Lehmann's bounds on four ¹Σg⁺ levels of B₃¹³⁺ (line, R = 1 bohr)

Two electrons move in the continuum around fixed nuclei: B(1), B(2) and B(3) lie on a line in that order, with spacing R, where R = 1. In atomic units Ĥ = h₁ + h₂ + 1/r₁₂, with h = −∇²/2 − 5/r_B(1) − 5/r_B(2) − 5/r_B(3). Energies omit the nuclear repulsion, 2·25/1 + 25/2 = 62.5. The point group is D∞h, of whose rotations about the z axis only multiples of 45° are used to sort the states. In the sector ¹Σg⁺ (totally symmetric), the levels are E₀ ≤ E₁ ≤ …, with each multiplet counted once. Enclose the lowest few together.

Energy bounds are rounded outwards (lower ones and ρ down, upper ones up), and certified gaps are rounded up. Heights above E₀ and their percentages come from the printed bounds.

The states of h below −5.65 are counted by the eigenvalues above 1 of its Birman–Schwinger kernel. Expanding that in 1950 Sturmians, with a bound on the rest, shows that eigenvalue number 25 is at most 0.972, so there are only 24: 6×σg + 4×σu + 3×πu + 2×πg + δg + δu. Gaussian orbitals |i⟩ approximate those, and πg + 2×πu + 3×σg + 3×σu more allow for correlation. Bounds on their residuals prove h ≥ Σ eᵢ|i⟩⟨i| − 5.65(1 − P), where P projects on all 36. These are the main ones used below, with their radius about the centre of charge, their mean inverse distance from each kind of centre (which shows where they sit) and their e:

orbital | √⟨r²⟩ | ⟨1/r_B(1)⟩ | ⟨1/r_B(2)⟩ | e
1σg | 0.417 | 1.10 | 4.69 | −22.651
1σu | 1.01 | 2.71 | 1.06 | −20.152
2σg | 0.999 | 2.68 | 1.44 | −19.796
2σu | 0.82 | 1.35 | 1.69 | −11.512
3σg | 0.98 | 0.99 | 1.74 | −10.493
4σg | 1.5 | 0.99 | 0.90 | −8.396

Without repulsion a configuration has its bare energy, the sum of its e. A state with an electron outside P is only known to lie above −22.651 − 5.65 = −28.301, a ceiling on every bound from these orbitals. Bazley's projection restores part of the repulsion: by Cauchy–Schwarz, 1/r₁₂ is at least the operator that is (Q r₁₂ Q)⁻¹ on a set Q of configurations and 0 elsewhere, so that replacement lowers every level.

Alone in Q, a configuration is lifted by 1/⟨r₁₂⟩, which is less than its true ⟨1/r₁₂⟩, while the others stay at their bare energies. The lowest few are:

sector | configuration | bare | ⟨r₁₂⟩ | bare + 1/⟨r₁₂⟩ | ⟨1/r₁₂⟩
¹Σg⁺ | (1σg)² | −22.651 − 22.651 = −45.302 | 0.5107 | −43.34 | 2.84
¹Σg⁺ | 1σg 2σg | −22.651 − 19.796 = −42.447 | 0.9857 | −41.43 | 1.48
¹Σg⁺ | (1σu)² | −20.152 − 20.152 = −40.304 | 1.193 | −39.47 | 1.80
¹Σg⁺ | (2σg)² | −19.796 − 19.796 = −39.592 | 1.183 | −38.75 | 1.76
¹Σg⁺ | 1σg 3σg | −22.651 − 10.493 = −33.144 | 0.9759 | −32.12 | 1.50
¹Σg⁺ | 1σu 2σu | −20.152 − 11.512 = −31.664 | 1.140 | −30.79 | 1.37
¹Σg⁺ | 1σg 4σg | −22.651 − 8.396 = −31.047 | 1.502 | −30.38 | 0.875

That projection supplies a ρ ≤ Eₙ. Take the lowest n Ritz functions ψ of K correlated Gaussians, with upper bounds λ and residuals r = (Ĥ − λ)ψ. If their matrix of (Ĥ − x)(Ĥ − ρ) has k negative eigenvalues, then at least k levels lie between x and ρ, so Eₙ₋ₖ > x. That is Lehmann's bound. Even with half its kinetic energy, h is certified to stay above −42. So with T the electrons' kinetic energy and any s > 0, Ĥ + c ≥ (T + s)/2 for c = 84 + s/2. Dividing the product by Ĥ + c gives a weighted bound, in which (ρ + c)μ takes the place of ‖r‖² when x is near λ, for a certified μ ≥ 2⟨r|(T + s)⁻¹|r⟩. For comparison, "one by one" estimates the gap from applying that to single functions from the top down, each taking as its ρ the better of the result for the level above and Bazley's bound on it.

¹Σg⁺ has 9·10/2 (σg⊗σg) + 7·8/2 (σu⊗σu) + 5·6/2 (πu⊗πu) + 3·4/2 (πg⊗πg) + 1·2/2 (δg⊗δg) + 1·2/2 (δu⊗δu) = 96 configurations. With Q made from the lowest orbitals:

orbitals | size of Q | E₀ ≥ | E₁ ≥ | E₂ ≥ | E₃ ≥ | E₄ ≥
1 | 1 | −43.345 | −42.447 | −40.304 | −39.592 | −33.144
2 | 2 | −43.333 | −42.447 | −39.592 | −39.457 | −33.144
3 | 4 | −43.248 | −41.181 | −39.425 | −37.702 | −33.144
5 | 5 | −43.238 | −41.180 | −39.425 | −37.701 | −33.144
7 | 10 | −43.172 | −41.126 | −39.414 | −37.615 | −32.030
11 | 18 | −43.168 | −41.096 | −39.405 | −37.575 | −32.019
18 | 29 | −43.157 | −41.082 | −39.402 | −37.542 | −32.005
24 | 42 | −43.144 | −41.078 | −39.402 | −37.533 | −31.971
30 | 61 | −43.121 | −41.032 | −39.390 | −37.471 | −31.958
36 | 96 | −43.015 | −40.959 | −39.382 | −37.302 | −31.836

Take n = 4, ρ = −31.84, s = 20 and c = 94. In brackets is each Ritz value's gap to its weighted lower bound, with both rounded outwards:

K | λ₀ | λ₁ | λ₂ | λ₃ | seconds
8 | −42.299 (26.335) | −40.187 (9.279) | −38.690 (9.076) | −34.779 (12.643) | 0.2
16 | −42.697 (1.788) | −40.631 (2.418) | −39.176 (2.655) | −36.779 (4.701) | 0.4
32 | −42.837 (0.342) | −40.777 (0.444) | −39.326 (0.529) | −36.978 (1.291) | 0.9
64 | −42.860 (0.048) | −40.801 (0.064) | −39.351 (0.077) | −37.021 (0.126) | 2.7
128 | −42.8638 (0.0037) | −40.8052 (0.0051) | −39.3547 (0.0062) | −37.0257 (0.0091) | 11
256 | −42.86408 (0.00028) | −40.80547 (0.00044) | −39.35500 (0.00056) | −37.02602 (0.00084) | 41

At K = 256, the certified gaps compare with the estimates from the matrix's diagonal alone:

level | ‖r‖²/(ρ − λ) | unweighted gap | μ(ρ + c)/(ρ − λ) | weighted gap | one by one
E₀ | 6.58/11.02408 ≈ 0.60 | 0.63 | 4.91×10⁻⁵·62.16/11.02408 ≈ 0.00028 | 0.00028 | 0.0013
E₁ | 8.05/8.96547 ≈ 0.90 | 0.89 | 6.21×10⁻⁵·62.16/8.96547 ≈ 0.00043 | 0.00044 | 0.0023
E₂ | 8.88/7.51500 ≈ 1.2 | 1.2 | 6.57×10⁻⁵·62.16/7.51500 ≈ 0.00054 | 0.00056 | 0.0016
E₃ | 7.85/5.18602 ≈ 1.5 | 1.6 | 6.92×10⁻⁵·62.16/5.18602 ≈ 0.00083 | 0.00084 | 0.00083

level | leading configurations (uncertified) | best enclosure | height above E₀
E₀ | (1σg)² 85%, 1σg 2σg 14% | [−42.86436, −42.86408] | —
E₁ | 1σg 2σg 81%, (1σg)² 13% | [−40.80591, −40.80547] | [2.05817, 2.05889] (±0.017%)
E₂ | (1σu)² 59%, (2σg)² 37% | [−39.35556, −39.35500] | [3.50852, 3.50936] (±0.012%)
E₃ | (2σg)² 61%, (1σu)² 36% | [−37.02686, −37.02602] | [5.83722, 5.83834] (±0.0096%)